Delsarte–Yudin bounds for 6 particles on the sphere S⁴ with the flat-topped repulsion exp(−(r/1.2)³)

N = 6 classical particles lie on the unit sphere in ℝ⁵, and r is the chord between two. The energy E sums exp(−(r/1.2)³) over all 15 pairs, and E₀ is its minimum. Particles may coincide.

Bounds, including those on the energy's second difference in N, are rounded outwards (lower ones down, upper ones up). Gaps and the slack on the trial come from the printed bounds.

Write exp(−(r/1.2)³) as f(t), with t = x·y = 1 − r²/2. The zonal polynomials of S⁴ are P₁ = t, P₂ = (5t² − 1)/4, P₃ = (7t³ − 3t)/4, P₄ = (21t⁴ − 14t² + 1)/8, P₅ = (33t⁵ − 30t³ + 5t)/8, … By the addition theorem, each structure factor S_k = 1 + (1/3) Σ_pairs P_k(t) is a sum of squares. For h = Σ c_k P_k,
E = 18 c₀ − 3 h(1) + Σ_pairs (f − h) + 3 Σ_(k≥1) c_k S_k,
so E₀ ≥ 18 c₀ − 3 h(1) if h ≤ f and c₁, c₂, … ≥ 0. Numerically f = 0.278 + 0.516 P₁ + 0.304 P₂ + 0.0216 P₃ − 0.0622 P₄ − 0.0374 P₅ − 0.0113 P₆ + … The negative P₄ term rules out h = f.

Linear programs find h, and interval arithmetic proves h ≤ f. The dual optimum (uncertified) gives a particle w partners at each contact point t, and its first negative S_k shows the least degree worth trying next.
degree | t (w) with w ≥ 0.01 | f(t) | lower bound | next S_k ≤ −0.002 (k ≤ 20) | seconds
1 | −0.2 (5) | 0.116 | 1.7443688 | – | 0.1

The best of 300 descents has, numerically, the same distances around every particle. Its pairs lie at t = −1/5 (×15), where f = 0.1163. Its S_k start 0, 0, 1.7, 1.3, 0.52, 0.97. Its verified energy gives 1.7443688 ≤ E₀ ≤ 1.7443689. Relative to the upper bound, the gap is under 0.0001% at degree 1.

A short certificate is exactly
h = 0.17885 + 0.3128 P₁,
with h ≤ f proved on 11 subintervals. It has h(1) = 0.49165 against f(1) = 1, so E₀ ≥ 1.7443500. Its slack on the trial is 1.89×10⁻⁵. From unrounded values, the S_k supply under 0.1% of that. The table shares out the rest, assigning the trial's pairs to the nearest local minimum of f − h.
t | P₁ | f | h | pairs | share of slack
−0.2 | −0.2 | 0.11629 | 0.11629 | 15 | over 99.9%
1 | 1 | 1.00000 | 0.49165 | 0 | 0%

The same h gives E₀ ≥ 0.089425N² − 0.245825N for every N.
N | lower | upper
4 | 0.4475 | 0.4828
5 | 1.00650 | 1.01518
6 | 1.7443500 | 1.7443689
7 | 2.661 | 2.967
8 | 3.756 | 4.393
With the best bounds for 6, this puts E₀(7) − 2E₀(6) + E₀(5) between 0.17 and 0.50.